A Delsarte–Yudin test of the axes through an extended cyclic code of length 22 and dimension 7 over GF(2) as a ground state of 1/r² on ℝP²¹

N = 64 undirected axes in ℝ²² act as classical particles. Two at an angle θ have the distance r = sin θ. The energy E sums 1/r² over all 2016 pairs, and E₀ is its minimum. The candidate is the axes through the sequences of length 21 over GF(2) that obey the linear recurrence with characteristic polynomial z⁷ + z⁶ + z⁵ + z⁴ + z³ + 1, each followed by its sum, with each symbol replaced by ±1 and the whole vector normalized.

Bounds are rounded outwards (lower ones down, upper ones up). Unlike other decimals, differences from a bound (also as percentages) use its printed value.

Words that differ in w places have the inner product 1 − (1/11)w. The code is linear, and listing it gives each word's partners as 21 at w = 8, 42 at w = 10, 42 at w = 12, 21 at w = 14, 1 at w = 22. Opposite points share an axis, so the counts at ± each inner product are added and halved.

With t = cos²θ, a pair has f(t) = 1/(1 − t). The zonal polynomials of ℝP²¹ are P₁ = (22t − 1)/21, P₂ = (208t² − 48t + 1)/161, P₃ = (1456t³ − 728t² + 78t − 1)/805, … Decimals are calculated from unrounded values, and then rounded.
t | partners n | f | P₁ | P₂ | P₃
1/121 | 42 | 121/120 | −3/77 | 9041/2357201 | −0.00050220
9/121 | 21 | 121/112 | 1/33 | −2969/336743 | 0.0017058
So E/N = ½ Σ n f = 5203/160. The candidate's structure factors S_k = 1 + Σ n P_k are S₁ = 0, S₂ = 328640/336743, S₃ = 1.0147, so it's a 1-design. Any configuration's S_k are sums of squares, and for h = Σ c_k P_k,
2E/N = 64c₀ − h(1) + Σ n (f − h) + Σ_(k≥1) c_k S_k.
A bound needs h ≤ f and c₁, c₂, … ≥ 0.

Interpolating f at its own 1/121, 1/121, 9/121, 9/121 gives Newton coefficients 121/120, 14641/14400, 1.0984381, 1.1867055, and h = 1.0523844 + 1.2428792 P₁ + 1.2260061 P₂ + 0.6561112 P₃. It proves E₀/N ≥ 31.5876, and misses the candidate by (c₂S₂ + c₃S₃)/2 ≈ 0.931.

With S₁ = 0 the 63 partners have the mean t = 1/33, so Jensen's inequality suggests a tangent there. At t = 1/33, f = 33/32 and f′ = 1089/1024, so the tangent is h = 2145/2048 + (2079/2048) P₁. The slack f − h = (1089/1024)(t − 1/33)²/(1 − t) is nonnegative on [0, 1). Hence E₀/N ≥ (64c₀ − h(1))/2 = (64 × 2145/2048 − 33/16)/2, and
32.4843 ≤ E₀/N ≤ 32.5188.

These bounds differ by 0.0345, which is 5.4% of the 0.639 saved over random positions. Of the slack, 31.8% comes from t = 1/121 and 68.2% from t = 9/121. The candidate is not a ground state: numerical descent reaches a verified E/N ≤ 32.4887, which is below the candidate's E/N by 0.0301, or 87% of the gap. So 32.4843 ≤ E₀/N ≤ 32.4887.